Stacking of close-packed layers, with V₂, V₃, V₄, V₅ and V₆

An infinite stack of close-packed layers has each layer in position A, B or C, unlike the one below. Let δₖ be 1 if layers i − k and i have the same position, and 0 otherwise. The energy is the sum over i of w = V₂δ₂ + V₃δ₃ + V₄δ₄ + V₅δ₅ + V₆δ₆. Bound the least energy per layer, E₀, over all sequences, for (V₂, V₃, V₄, V₅, V₆) = (3, −3, −2, −2, 1), (−2, −3, 1, 1, 2) and (6, 4, −3, −4, −4).

Call a layer h if its two neighbours have the same position, and c otherwise. Then δ₂ = 1 after h, δ₃ = 1 after cc, δ₄ = 1 after chc, hch or hhh, δ₅ = 1 after ccch, cchh, chhc, hccc or hhcc and δ₆ = 1 after ccccc, cchcc, chcch, chchh, chhhc, hcchc, hchch, hchhh, hhchc, hhhch or hhhhh. A sequence is a walk v → v′ on 16 states, the last four symbols, and w(x) is the cost of appending x. For any function u, u(v′) − u(v) telescopes, so E₀ ≥ min [w + u(v′) − u(v)] over all steps. Any cycle's mean cost is an upper bound, and the best u reaches the minimum mean cycle.

For (3, −3, −2, −2, 1), no step is cheaper than appending c to chcc, so E₀ ≥ −3 − 2 = −5. Let fₖ(v) = min [w + fₖ₋₁(v′)], with f₀ = 0, be the least cost of k steps from v.

v | w(c) | w(h) | f₁ | f₂ | f₃ | f₄ | f₅
cccc | −2 | 1 | −2 | −4 | −6 | −8 | −11
ccch | −2 | 1 | −2 | −4 | −9 | −12 | −14
cchc | −2 | 1 | −2 | −7 | −10 | −12 | −14
cchh | −2 | 1 | −2 | −7 | −12 | −15 | −17
chcc | −5 | 4 | −5 | −8 | −10 | −12 | −14
chch | −2 | 4 | −2 | −5 | −10 | −13 | −15
chhc | −5 | 1 | −5 | −10 | −13 | −15 | −17
chhh | 1 | 1 | 1 | −4 | −9 | −12 | −14
hccc | −3 | 1 | −3 | −5 | −7 | −9 | −11
hcch | −1 | 1 | −1 | −3 | −8 | −11 | −14
hchc | −3 | 2 | −3 | −8 | −11 | −13 | −15
hchh | −2 | 2 | −2 | −7 | −12 | −15 | −17
hhcc | −5 | 3 | −5 | −8 | −10 | −12 | −14
hhch | −1 | 3 | −1 | −4 | −9 | −12 | −14
hhhc | −5 | 2 | −5 | −10 | −13 | −15 | −17
hhhh | 0 | 2 | 0 | −5 | −10 | −13 | −15

Cutting the walk into free pieces of k steps gives E₀ ≥ min fₖ/k = −5, −5, −13/3, −15/4, −17/5. Karp's algorithm finds the cycle (cccch) = 10H, which gives E₀ ≤ −11/5, leaving gaps of 67%, 67%, 51%, 37%, 29%. Gaps are relative to the full range of the energy per layer, from the minimum to the maximum mean cycle, 21/5. Take u = min [fₖ + (11/5)k] over k = 0 to 5. Then no excess Δ = w + u(v′) − u(v) + 11/5 is negative:

v | u | Δ(c) | Δ(h)
cccc | 0 | 1/5 | 0
ccch | −16/5 | 0 | 1/5
cchc | −17/5 | 0 | 12/5
cchh | −31/5 | 0 | 31/5
chcc | −18/5 | 0 | 34/5
chch | −21/5 | 0 | 21/5
chhc | −32/5 | 0 | 32/5
chhh | −16/5 | 0 | 11/5
hccc | −4/5 | 0 | 4/5
hcch | −3 | 4/5 | 0
hchc | −22/5 | 0 | 22/5
hchh | −31/5 | 0 | 36/5
hhcc | −18/5 | 0 | 29/5
hhch | −16/5 | 0 | 11/5
hhhc | −32/5 | 0 | 37/5
hhhh | −21/5 | 0 | 21/5

Δ vanishes along ccch → cchc → chcc → hccc → cccc → ccch, which repeats (cccch), the polytype 10H with layers ABCABCBACB, so E₀ = (V₂ + 3V₃ + V₄ + 2V₅ + V₆)/5 = −11/5. No other cycle ties. A cheapest fault, …(cccch) ccccch (cccch)…, pays 1/5 on cccc → cccc. Now vary V₄ alone. As E₀ is concave, certificates at the crossings and limits (not shown) prove the whole table.

a ground state | E₀ | range
(ch) = 4H | 2 + V₄ | V₄ ≤ −16/3
(ccchch) = 18R | (3V₄ − 4)/6 | −16/3 ≤ V₄ ≤ −14/3
(cccchch) = 7H | (3V₄ − 7)/7 | −14/3 ≤ V₄ ≤ −7/2
(cccch) = 10H | (V₄ − 9)/5 | −7/2 ≤ V₄ ≤ −11/6
(cccchh) = 18R | −13/6 | V₄ ≥ −11/6

For (−2, −3, 1, 1, 2), no step is cheaper than appending c to hccc, so E₀ ≥ −3.

v | w(c) | w(h) | f₁ | f₂ | f₃ | f₄ | f₅ | f₆ | f₇
cccc | −1 | −1 | −1 | −2 | −3 | −4 | −6 | −8 | −9
ccch | 1 | −1 | −1 | −2 | −3 | −5 | −7 | −8 | −10
cchc | −1 | −1 | −1 | −3 | −6 | −7 | −8 | −9 | −10
cchh | 1 | −1 | −1 | −2 | −3 | −6 | −7 | −9 | −10
chcc | −2 | 0 | −2 | −5 | −6 | −7 | −8 | −9 | −11
chch | 1 | 0 | 0 | −2 | −4 | −7 | −8 | −9 | −10
chhc | −2 | −1 | −2 | −4 | −7 | −8 | −9 | −10 | −11
chhh | 2 | −1 | −1 | −1 | −3 | −5 | −8 | −9 | −10
hccc | −3 | −1 | −3 | −4 | −5 | −6 | −7 | −9 | −11
hcch | 3 | −1 | −1 | −2 | −3 | −4 | −7 | −8 | −10
hchc | −3 | 1 | −3 | −5 | −8 | −9 | −10 | −11 | −12
hchh | 1 | 1 | 1 | −1 | −3 | −6 | −7 | −8 | −9
hhcc | −2 | −2 | −2 | −5 | −6 | −7 | −8 | −9 | −11
hhch | 3 | −2 | −2 | −1 | −3 | −5 | −8 | −9 | −10
hhhc | −2 | 1 | −2 | −4 | −7 | −8 | −9 | −10 | −11
hhhh | 0 | 1 | 0 | −2 | −4 | −7 | −8 | −9 | −10

So E₀ ≥ min fₖ/k = −3, −5/2, −8/3, −9/4, −2, −11/6, −12/7. Karp's algorithm finds the cycle (cccchhhh) = 24R, which gives E₀ ≤ −11/8, leaving gaps of 60%, 42%, 48%, 32%, 23%, 17%, 13%. Gaps are relative to the full range, 65/24. Take u = min [fₖ + (11/8)k] over k = 0 to 7. Then no excess Δ = w + u(v′) − u(v) + 11/8 is negative:

v | u | Δ(c) | Δ(h)
cccc | 0 | 3/8 | 0
ccch | −3/8 | 7/8 | 0
cchc | −15/8 | 0 | 3/4
cchh | −3/4 | 1/4 | 0
chcc | −9/4 | 0 | 13/4
chch | −3/2 | 0 | 19/8
chhc | −23/8 | 0 | 17/8
chhh | −9/8 | 13/8 | 0
hccc | −13/8 | 0 | 13/8
hcch | −3/8 | 23/8 | 0
hchc | −31/8 | 0 | 19/4
hchh | −1/2 | 0 | 7/4
hhcc | −9/4 | 0 | 5/4
hhch | −9/8 | 13/8 | 0
hhhc | −23/8 | 0 | 33/8
hhhh | −3/2 | 0 | 19/8

Δ vanishes along hhhh → hhhc → hhcc → hccc → cccc → ccch → cchh → chhh → hhhh, which repeats (cccchhhh), the polytype 24R with layers ABCABCBCBCABCACACABCABAB, so E₀ = (4V₂ + 3V₃ + 2V₄ + 4V₅)/8 = −11/8. No other cycle ties. A cheapest fault, …(cccchhhh) cccchhcccchhhh (cccchhhh)…, pays 1/4 on cchh → chhc. Now vary V₃ alone.

a ground state | E₀ | range
(c) = 3C | 2 + V₃ | V₃ ≤ −11/3
(cccchh) = 18R | (1 + 3V₃)/6 | −11/3 ≤ V₃ ≤ −10/3
(cccchhhh) = 24R | (3V₃ − 2)/8 | −10/3 ≤ V₃ ≤ −2
(cchhhh) = 18R | (V₃ − 4)/6 | −2 ≤ V₃ ≤ 0
(chh) = 9R | −2/3 | V₃ ≥ 0

For (6, 4, −3, −4, −4), no step is cheaper than appending c to hcch, so E₀ ≥ −3 − 4 = −7.

v | w(c) | w(h) | f₁ | f₂ | f₃ | f₄
cccc | 0 | 2 | 0 | −1 | −1 | −1
ccch | −3 | 2 | −3 | −3 | −3 | −8
cchc | 0 | 3 | 0 | 0 | −5 | −5
cchh | −4 | 3 | −4 | −4 | −8 | −9
chcc | 0 | 2 | 0 | −5 | −5 | −5
chch | −3 | 2 | −3 | −4 | −7 | −8
chhc | 0 | 3 | 0 | −4 | −5 | −8
chhh | −4 | 3 | −4 | −5 | −12 | −13
hccc | 4 | 2 | 2 | −1 | −1 | −1
hcch | −7 | 2 | −7 | −7 | −7 | −12
hchc | 4 | −1 | −1 | −4 | −5 | −8
hchh | −4 | −1 | −4 | −5 | −8 | −13
hhcc | 0 | 6 | 0 | −1 | −1 | −1
hhch | −7 | 6 | −7 | −8 | −11 | −12
hhhc | 0 | −1 | −1 | −8 | −9 | −12
hhhh | 0 | −1 | −1 | −2 | −8 | −9

So E₀ ≥ min fₖ/k = −7, −4, −4, −13/4. Karp's algorithm finds the cycle (ch) = 4H, which gives E₀ ≤ −2, leaving gaps of 115%, 46%, 46%, 29%. Gaps are relative to the full range, 13/3. Take u = min [fₖ + 2k] over k = 0 to 4. Then no excess Δ = w + u(v′) − u(v) + 2 is negative:

v | u | Δ(c) | Δ(h)
cccc | 0 | 2 | 3
ccch | −1 | 0 | 3
cchc | 0 | 1 | 4
cchh | −2 | 0 | 1
chcc | −1 | 3 | 0
chch | −1 | 0 | 0
chhc | 0 | 2 | 0
chhh | −6 | 0 | 9
hccc | 0 | 6 | 3
hcch | −5 | 0 | 7
hchc | 0 | 5 | 0
hchh | −5 | 3 | 0
hhcc | 0 | 2 | 3
hhch | −5 | 0 | 8
hhhc | −4 | 6 | 0
hhhh | −2 | 0 | 1

Δ vanishes along chch → hchc → chch, which repeats (ch), the polytype 4H with layers ABCB, so E₀ = (V₂ + 2V₄ + V₆)/2 = −2. Other cycles, such as (chchhh) = 6H, have no excess either. In all, 7 steps on 6 states lie on such cycles. The largest eigenvalue of their adjacency matrix is the root 1.2106 of x⁶ − x⁴ − 1, whose logarithm, 0.191, is the residual entropy per layer. Now vary V₄ alone.

a ground state | E₀ | range
(ch) = 4H | 1 + V₄ | V₄ ≤ −3
(chchhh) = 6H | 2V₄/3 | −3 ≤ V₄ ≤ −2
(cch) = 6H | (V₄ − 2)/3 | −2 ≤ V₄ ≤ 2
(c) = 3C | 0 | V₄ ≥ 2